The best order of 6 unequal parallel dipoles in a quartic well

6 classical particles move on the x axis: 2 of kind A (moment q = 1, trap energy 0.25x⁴), 2 of kind B (moment q = 3, trap energy 0.75x⁴), 1 of kind C (moment q = 4, trap energy x⁴) and 1 of kind D (moment q = 6, trap energy 1.5x⁴). A pair at distance r adds qq′/r³. Find the order in the ground state, and enclose its energy E₀.

Bounds, including the cost of other orders, are rounded outwards (lower ones down, upper ones up), and the closest rival's energy down and its slack up. Percentages come from the printed bounds.

In a fixed order each pair energy is convex in x′ − x, so it lies above its tangent at trial positions, a constant force 3qq′/r⁴. The particles then decouple. With G the net force on one from the others, minimizing qx⁴/4 − Gx gives E ≥ E_trial − Σ [qx⁴/4 − Gx + ¾(G⁴/q)^(1/3)] for that whole order. Take ABCDBA at −2.587, −1.724, −0.672, 0.57, 1.726, 2.59. For each later particle, a row gives the distance, the pair energy and the force on that particle.
A₁ | 0.863, 4.667549, 16.226 | 1.915, 0.569579, 0.892 | 3.157, 0.19069, 0.181 | 4.313, 0.037392, 0.026 | 5.177, 0.007207, 0.004
B₂ | 1.052, 10.307042, 29.393 | 2.294, 1.49105, 1.95 | 3.45, 0.219172, 0.191 | 4.314, 0.037366, 0.026
C₃ | 1.242, 12.526982, 30.258 | 2.398, 0.870229, 1.089 | 3.262, 0.115241, 0.106
D₄ | 1.156, 11.65196, 30.239 | 2.02, 0.727943, 1.081
B₅ | 0.864, 4.651361, 16.151
particle | G | qx³ | slack
A₁ | −17.329 | −17.314 | 5.8×10⁻⁶
B₂ | −15.334 | −15.372 | 2.7×10⁻⁵
C₃ | −1.168 | −1.214 | 0.00020
D₄ | 1.069 | 1.111 | 0.00015
B₅ | 15.394 | 15.426 | 1.9×10⁻⁵
A₆ | 17.368 | 17.374 | 8.9×10⁻⁷
The rows' pair energies sum to 5.472417 + 12.05463 + 13.512452 + 12.379903 + 4.651361, and the trap adds 36.091082. The minimum for ABCDBA is therefore in [84.16144, 84.16185].

trial for ABCDBA | lower | upper | gap/E₀
equal spacing 1 from −2.5, matched to the equilibrium | 7 | 94 | 103%
equilibrium rounded to 0.1 | 46 | 85 | 46%
equilibrium rounded to 0.01 | 84.102 | 84.166 | 0.076%
equilibrium rounded to 0.001 | 84.16144 | 84.16185 | 0.00049%

The closest rival, ABDBCA, taken at −2.598, −1.736, −0.585, 0.575, 1.624, 2.556, has the unbalanced forces 0.007, −0.027, 0.033, −0.026, 0.038, 0.006, so it can't go below its energy less its slack, 84.2211 − 0.0003 = 84.2208. Certifying all 90 orders (up to reflection) at their equilibria, in interval arithmetic, took 0.2 s. The table has the lowest 14 and the highest two.
rank | order | spacings | E, at least
1 | ABCDBA | 0.86, 1.05, 1.24, 1.16, 0.86 | 84.16181
2 | ABDBCA | 0.86, 1.15, 1.16, 1.05, 0.93 | 84.2211
3 | ABCBDA | 0.86, 1.04, 1.05, 1.15, 1.04 | 84.453
4 | ABBDCA | 0.86, 0.98, 1.16, 1.23, 0.93 | 84.571
5 | ABBCDA | 0.86, 0.97, 1.04, 1.22, 1.04 | 84.784
6 | ACBBDA | 0.92, 1.03, 0.97, 1.14, 1.04 | 84.788
7 | AADBCB | 0.66, 0.93, 1.15, 1.04, 1.06 | 86.50
8 | AADCBB | 0.66, 0.93, 1.23, 1.04, 0.99 | 86.80
9 | AACBDB | 0.65, 0.84, 1.04, 1.15, 1.17 | 86.95
10 | ABCADB | 0.85, 1.03, 0.83, 0.91, 1.17 | 87.27
11 | ABDACB | 0.86, 1.14, 0.91, 0.83, 1.06 | 87.31
12 | AACDBB | 0.65, 0.84, 1.22, 1.15, 1.00 | 87.40
13 | AABCDB | 0.65, 0.78, 1.04, 1.23, 1.17 | 87.50
14 | AABDCB | 0.65, 0.78, 1.14, 1.23, 1.07 | 87.63
89 | CAABBD | 0.77, 0.55, 0.71, 0.92, 1.09 | 99.60
90 | CBAABD | 1.00, 0.71, 0.55, 0.71, 1.09 | 99.91
The first equilibrium's energy is at most 84.16182. So 84.16181 ≤ E₀ ≤ 84.16182, and the ground state is ABCDBA. Any inequivalent order costs at least 0.059 more, about 0.070% of E₀.